3 to 39 fermions held together by a Gaussian well

N identical fermions move in the three-dimensional continuum at zero total momentum, with H = Σpᵢ²/2m + Σv(rᵢⱼ) over all pairs and v(r) = −8 exp(−r²). Units are ħ = m = 1. They have two spin states. Bound the bottom E of the spectrum when these hold 2 + 1, 7 + 7 or 20 + 19 particles.

Bounds are rounded outwards (lower ones down, upper ones up), with each boson energy in the summary rounded up. Gaps come from the printed numbers.

Pairs. At zero total momentum H is the sum over pairs of ap² + v with a = 2/N (Hall–Post), so an even pair is above that operator's lowest even level, and an odd pair above its lowest odd one (0 if there is none). Even pairs outnumber odd ones by at most Σ(column − row) over the Young diagram whose columns are the spin populations.
Stars. H is also half the sum, over each choice of a central particle, of the others moving independently around it in ap² + v with a = 1/(N − 1) (Lévy-Leblond). They must fill its levels by Pauli's rule. Let Fₙ be the sum of the lowest n states; labels such as 1p count the levels within a partial wave. A spin state with n particles then contributes [(N − n)Fₙ + nFₙ₋₁]/2.
Upper bounds come from determinants of oscillator orbitals, the lowest being exp(−r²/2s), filled in the order x, y, z, xx, xy, xz, yy, …. With Q quanta, their internal kinetic energy is (Q + (3/2)(N − 1))/2s, and their potential energy is a sum of Talmi integrals Iₖ, the means of v in the densities r²ᵏ exp(−r²/2s). As v is concave in r², any tangent α + λr² lies above it, and that solvable problem bounds E from the same side (envelope theory).

N = 2 + 1. At a = 2/3 the even and odd levels are at least −2.415 and 0. The diagram gives 0, so on average at least 1.5 of the 3 pairs are odd, and E ≥ 1.5 × (−2.415) + 1.5 × 0 ≥ −3.623. At a = 1/2 the lowest states are at or above −2.996 (1s) and −0.523 (1p ×3), so E ≥ 0.5 F₂ + 2 F₁ = 0.5 × (−3.519) + 2 × (−2.996) ≥ −7.752. The determinant has Q = 1 and ⟨H⟩ = 2/s + (3/2)I₀ + (3/2)I₁. At s = 0.293, I₀, I₁, … ≈ −4.0053, −2.5254, so ⟨H⟩ ≈ 6.826 − 9.796 and E ≤ −2.970. The tangent at r = 0.954 has α ≈ −6.1502 and λ ≈ 3.2198, so E ≤ 3α + 4√(6λ) ≤ −0.869.

N = 7 + 7. At a = 1/7 the even and odd levels are at least −5.069 and −3.319. The diagram gives −35, so at least 63 of the 91 pairs are odd, and E ≥ 28 × (−5.069) + 63 × (−3.319) ≥ −351.1. At a = 1/13 the lowest states are at or above −5.794 (1s), −4.429 (1p ×3), −3.275 (2s) and −3.155 (1d ×5), so E ≥ 7 F₇ + 7 F₆ = 7 × (−28.666) + 7 × (−25.511) ≥ −379.3. The determinant has Q = 18 and ⟨H⟩ = 18.75/s + (1129/64)I₀ + (821/16)I₁ − (113/32)I₂ + (329/16)I₃ + (321/64)I₄. At s = 0.0973, I₀, I₁, … ≈ −6.12712, −5.12901, −4.29350, −3.59409, −3.00861, so ⟨H⟩ ≈ 192.703 − 445.101 and E ≤ −252.3. The tangent at r = 0.703 has α ≈ −7.292 and λ ≈ 4.880, so E ≤ 91α + 37.5√(28λ) ≤ −225.2.

N = 20 + 19. At a = 2/39 the even and odd levels are at least −6.177 and −5.030. The diagram gives −342, so on average at least 541.5 of the 741 pairs are odd, and E ≥ 199.5 × (−6.177) + 541.5 × (−5.030) ≥ −3957. At a = 1/38 the lowest states are at or above −6.674 (1s), −5.824 (1p ×3), −5.044 (2s), −5.003 (1d ×5), −4.280 (2p ×3) and −4.212 (1f ×7), so E ≥ 9.5 F₂₀ + 20 F₁₉ + 9.5 F₁₈ = 9.5 × (−96.529) + 20 × (−92.317) + 9.5 × (−88.105) ≥ −3601. The determinant has Q = 87 and ⟨H⟩ = 72/s + ⟨V⟩. At s = 0.0528, ⟨H⟩ ≈ 1364 − 4119 and E ≤ −2755. The tangent at r = 0.604 has α ≈ −7.581 and λ ≈ 5.555, so E ≤ 741α + 144√(78λ) ≤ −2620.

Summary. The first bound puts every pair in the even level. The gap is between the best lower bound and the upper one, relative to the size of the lower bound.
N | no Pauli rule | parity | stars | upper bound | gap
2 + 1 | −7.245 | −3.623 | −7.752 | −2.970 | 18% (parity)
7 + 7 | −461.3 | −351.1 | −379.3 | −252.3 | 28% (parity)
20 + 19 | −4578 | −3957 | −3601 | −2755 | 23% (stars)
Subtracting the energy of a Gaussian state of as many bosons proves that antisymmetry costs at least −3.623 + 7.083 = 3.460 for N = 3, −351.1 + 460.8 = 109.7 for N = 14 and −3601 + 4575 = 974 for N = 39.